Building the Kantorovich potential of five electrons on 10 sites of a body-centred cubic lattice

A finite lattice model has five electrons, at most one per site. With coordinates in units of 1/√3, the sites are A (1,1,0), B (3,1,0), C (2,0,1), D (0,2,1), E (2,2,1), F (1,1,2), G (3,1,2), H (2,0,3), J (2,2,3), K (1,1,4). The Coulomb pair energy 100/r is rounded to w = 100, 87, 61, 52, 50, 43, 39 at squared distances r² = 1, 4/3, 8/3, 11/3, 4, 16/3, 20/3. The mean occupations are ρ = A 0.4, B 0.4, C 0.6, D 0.4, E 0.6, F 0.7, G 0.6, H 0.5, J 0.5, K 0.3. A plan is a mixture of configurations (lists of occupied sites) with these means, and V is the least mean repulsion of any plan. No quantum state with these occupations has less.

The pair energies are
   B   C   D   E   F   G   H   J   K
A 87 100 100 100  87  61  52  52  43
B    100  52 100  61  87  52  52  39
C         61  87 100 100  87  61  52
D             87 100  52  50  61  52
E                100 100  61  87  52
F                     87 100 100  87
G                        100 100  61
H                             87 100
J                                100

Given any potential u on the sites, call a configuration's repulsion minus its sum of u its net energy. If c is the lowest of the 252 net energies, averaging gives V ≥ c + Σ u_i ρ_i. Start from the Fermi–Amaldi potential, 4/5 of Σ_{j≠i} w_ij ρ_j, rounded: u = A 286, B 267, C 301, D 258, E 309, F 318, G 303, H 283, J 287, K 251. The lowest is ABDHJ, with c = 645 − 286 − 267 − 258 − 283 − 287 = −736, so V ≥ −736 + 1455.1 = 719.1.

If every lowest configuration has at most k electrons in a set S, but ρ(S) > k, raising u on S by δ gains δ(ρ(S) − k), until a fuller configuration ties. Each step scans many sets for an S with a large gain. It lists the configurations that are lowest, then one that ties with them soonest and its present net energy.
1. S = ACEFGHJ has ρ = 3.9 but gets 3 from ABDHJ. ACEHJ has 5 there, at 774 − 286 − 301 − 309 − 283 − 287 = −692, so δ = 44/2 = 22. Now u = (308, 267, 323, 258, 331, 340, 325, 305, 309, 251), c = −802, V ≥ 738.9.
2. S = CFGH has ρ = 2.4 but gets at most 2 from ABDHJ, ACEHJ. ABFGH has 3 there, at 774 − 308 − 267 − 340 − 325 − 305 = −771, so δ = 31. Now u = (308, 267, 354, 258, 331, 371, 356, 336, 309, 251), c = −864, V ≥ 751.3.
3. S = BCEFGJ has ρ = 3.4 but gets 3 from ABFGH, ACEHJ. ACFGJ has 4 there, at 848 − 308 − 354 − 371 − 356 − 309 = −850, so δ = 14. Now u = (308, 281, 368, 258, 345, 385, 370, 336, 323, 251), c = −906, V ≥ 756.9.
4. S = BDEFGJK has ρ = 3.5 but gets at most 3 from ABFGH, ACEHJ, ACFGJ. ABFGK has 4 there, at 700 − 308 − 281 − 385 − 370 − 251 = −895, so δ = 11. Now u = (308, 292, 368, 269, 356, 396, 381, 336, 334, 262), c = −939, V ≥ 762.4.
5. S = ABCDEF has ρ = 3.1 but gets 3 from ABFGH, ABFGK, ACFGJ. BCDFJ has 4 there, at 748 − 292 − 368 − 269 − 396 − 334 = −911, so δ = 28. Now u = (336, 320, 396, 297, 384, 424, 381, 336, 334, 262), c = −1023, V ≥ 765.2.
6. S = ADE has ρ = 1.4 but gets 1 from ABFGH, ABFGK, ACFGJ, BCDFJ. CDEHJ has 2 there, at 729 − 396 − 297 − 384 − 336 − 334 = −1018, so δ = 5. Now u = (341, 320, 396, 302, 389, 424, 381, 336, 334, 262), c = −1028, V ≥ 767.2.
7. S = EF has ρ = 1.3 but gets 1 from ABFGH, ABFGK, ACFGJ, BCDFJ, CDEHJ. CEFGK has 2 there, at 826 − 396 − 389 − 424 − 381 − 262 = −1026, so δ = 2. Now u = (341, 320, 396, 302, 391, 426, 381, 336, 334, 262), c = −1030, V ≥ 767.8.
8. S = ADEF has ρ = 2.1 but gets 2 from ABFGH, ABFGK, ACFGJ, BCDFJ, CDEHJ, CEFGK. AEFGH has 3 there, at 848 − 341 − 391 − 426 − 381 − 336 = −1027, so δ = 3. Now u = (344, 320, 396, 305, 394, 429, 381, 336, 334, 262), c = −1036, V ≥ 768.1.
9. S = BEGJ has ρ = 2.1 but gets 2 from ABFGH, ABFGK, ACFGJ, AEFGH, BCDFJ, CDEHJ, CEFGK. ABFGJ has 3 there, at 774 − 344 − 320 − 429 − 381 − 334 = −1034, so δ = 2. Now u = (344, 322, 396, 305, 396, 429, 383, 336, 336, 262), c = −1040, V ≥ 768.3.

The lowest configurations can now be mixed into ρ, and such a plan attains the bound:
probability | configuration | repulsion | sum of u
0.3 | CDEHJ | 61 + 87 + 87 + 61 + 87 + 50 + 61 + 61 + 87 + 87 = 729 | 1769
0.2 | CEFGK | 87 + 100 + 100 + 52 + 100 + 100 + 52 + 87 + 87 + 61 = 826 | 1866
0.1 | ABFGH | 87 + 87 + 61 + 52 + 61 + 87 + 52 + 87 + 100 + 100 = 774 | 1814
0.1 | ABFGJ | 87 + 87 + 61 + 52 + 61 + 87 + 52 + 87 + 100 + 100 = 774 | 1814
0.1 | ABFGK | 87 + 87 + 61 + 43 + 61 + 87 + 39 + 87 + 87 + 61 = 700 | 1740
0.1 | AEFGH | 100 + 87 + 61 + 52 + 100 + 100 + 61 + 87 + 100 + 100 = 848 | 1888
0.1 | BCDFJ | 100 + 52 + 61 + 52 + 61 + 100 + 61 + 100 + 61 + 100 = 748 | 1788
Hence V = 0.3·729 + 0.2·826 + 0.1·774 + 0.1·774 + 0.1·700 + 0.1·848 + 0.1·748 = 768.3, which is 141.16 below the mean field, Σ_{i<j} w_ij ρ_i ρ_j = 909.46. Relative to that 141.16, the gap was 35% initially, 12% after step 2, 2.2% after step 5, 0.35% after step 7 and 0.14% after step 8.